Quantum energy of scalar vibrations on a two-dimensional net with coordination 6 and 7 at T = 1/2

The infinite net has sites A, B and C in each cell (r₁,r₂). The bonds are A–A(0,1), A–B, A–B(0,−1), A–B(0,1), A–C(−1,−1), A–C(−1,1), B–B(0,1), B–C(0,−1), B–C(0,1), C–C(0,1) and their translates, where a bare letter means cell 0. Each site has one displacement u, with mass 2 on A, B and 1 on C and a pinning energy (1/2)u². Bonds have energy ½κ(u − u′)², with κ = 1 on every bond. With ħ and Boltzmann's constant 1, bound W, the excess of the quantum over the classical mean energy per mode.

Bounds are rounded outwards (lower ones down, upper ones up), and the gaps between them come from the printed numbers. The factor by which the site weights grow is rounded up to a multiple of 1/2.

W is the mean of g = T(y coth y − 1), y = √x, over the eigenvalues x = ω² of D, the matrix of force constants with each row divided by the mass of its site. As a sum of 2Tx/(x + ν²) over Matsubara frequencies ν, g(x) has derivatives of alternating sign. The absolute entries of D map the site weights (1, 1, 3) to (19/2, 19/2, 31), at most 21/2 times as much, so x ≤ 21/2, and pinning gives x ≥ 1/2.

Each of the two sites A and B has five springs to mass 2 and two springs to mass 1, so Dᵢᵢ = 4 and (D²)ᵢᵢ = 4² + 5×1/4 + 2×1/2 = 73/4.
Site C has four springs to mass 2 and two springs to mass 1, so Dᵢᵢ = 7 and (D²)ᵢᵢ = 7² + 4×1/2 + 2×1 = 53.

For k = 0, 1, …, the moments mₖ = ⟨xᵏ⟩ begin 1, 5, 179/6, 202, 36113/24, 36065/3, 9689837/96, 42116279/48. The means of (21/2 − x)xᵏ begin 11/2, 68/3, 445/4, 14791/24, 181333/48, 2428003/96. Those of (x − 1/2)xᵏ begin 9/2, 82/3, 2245/12, 33689/24, 180309/16, 3037599/32, and with both factors 239/12, 1199/12, 1682/3, 27757/8.

A Gauss, Radau or Lobatto rule replaces the spectrum by a few weighted nodes with the same moments up to order K, fixing none, one or both ends of x's range as nodes. The others are the roots of a polynomial that is orthogonal under the weight which vanishes at those ends. The rule integrates a Hermite interpolant of g, whose remainder has one sign, so rules with a node at 1/2 give lower bounds and the others upper bounds.
K = 1: Lobatto gives (11/20) g(1/2) + (9/20) g(21/2) ≈ 0.044 + 0.506, so W ≥ 0.550.
   Gauss gives g(5), so W ≤ 0.644.
K = 2: Radau gives (58/301) g(1/2) + (243/301) g(164/27) ≈ 0.0155 + 0.6057, so W ≥ 0.6212.
   Radau gives (363/421) g(136/33) + (58/421) g(21/2) ≈ 0.47480 + 0.15501, so W ≤ 0.6299.
K = 3: Lobatto gives 0.1090 g(1/2) + 0.8042 g(1199/239) + 0.08677 g(21/2) ≈ 0.0088 + 0.5192 + 0.0976, so W ≥ 0.6256.
   Gauss, from the roots of 174x² − 1902x + 4319, gives 0.603576 g(3.21829) + 0.396424 g(7.71275) ≈ 0.27040 + 0.35654, so W ≤ 0.6270.
K = 4: Radau, from the roots of 13646x² − 173243x + 484971, gives 0.064371 g(1/2) + 0.690546 g(4.16725) + 0.2450834 g(8.528262) ≈ 0.005194 + 0.383738 + 0.237406, so W ≥ 0.62633.
   Radau, from the roots of 14126x² − 124983x + 229351, gives 0.405683 g(2.59781) + 0.539805 g(6.24992) + 0.054512 g(21/2) ≈ 0.151205 + 0.414004 + 0.061335, so W ≤ 0.62655.
K = 5: Lobatto, from the roots of 340782x² − 3768025x + 9309961, gives 0.04937 g(1/2) + 0.58505236 g(3.7271418) + 0.3292681 g(7.329854) + 0.03631003 g(21/2) ≈ 0.0039832 + 0.2964986 + 0.2850764 + 0.0408546, so W ≥ 0.626412.
   Gauss, from the roots of 310340x³ − 4908132x² + 21886591x − 25695697, gives 0.21008 g(1.8556) + 0.618088 g(4.95559) + 0.171830 g(9.00415) ≈ 0.058132 + 0.395146 + 0.173169, so W ≤ 0.626447.

Gaps are relative to the last row's midpoint, W ≈ 0.626.
K | W ≥ | W ≤ | gap/W
6 | 0.6264314 | 0.6264368 | 0.00086%
7 | 0.62643360 | 0.62643449 | 0.00014%
8 | 0.62643418 | 0.62643431 | 2.1×10⁻⁵%
These rules and 20 exact moments took 0.07 s. The Wigner–Kirkwood series begins 5/6 − 179/540 + 202/945 − 5159/32400 ≈ 0.5564. At K = 8, knowing only x ≤ 21 gives W ≤ 0.62643438, and having no ceiling W ≤ 0.62643449, which multiply the gap by 1.5 and 2.4. A floor of 0 in place of 1/2 gives W ≥ 0.62643416, which multiplies it by 1.2.

The derivatives of √x and ln x alternate too, so the K = 8 rules put the zero-point energy per mode at 1.08808 ≤ ⟨ω⟩/2 ≤ 1.08829. Applied to T ln(2 sinh y), which includes the classical T ln(ω/T), they give the whole free energy per mode, 1.07605 ≤ f ≤ 1.07667.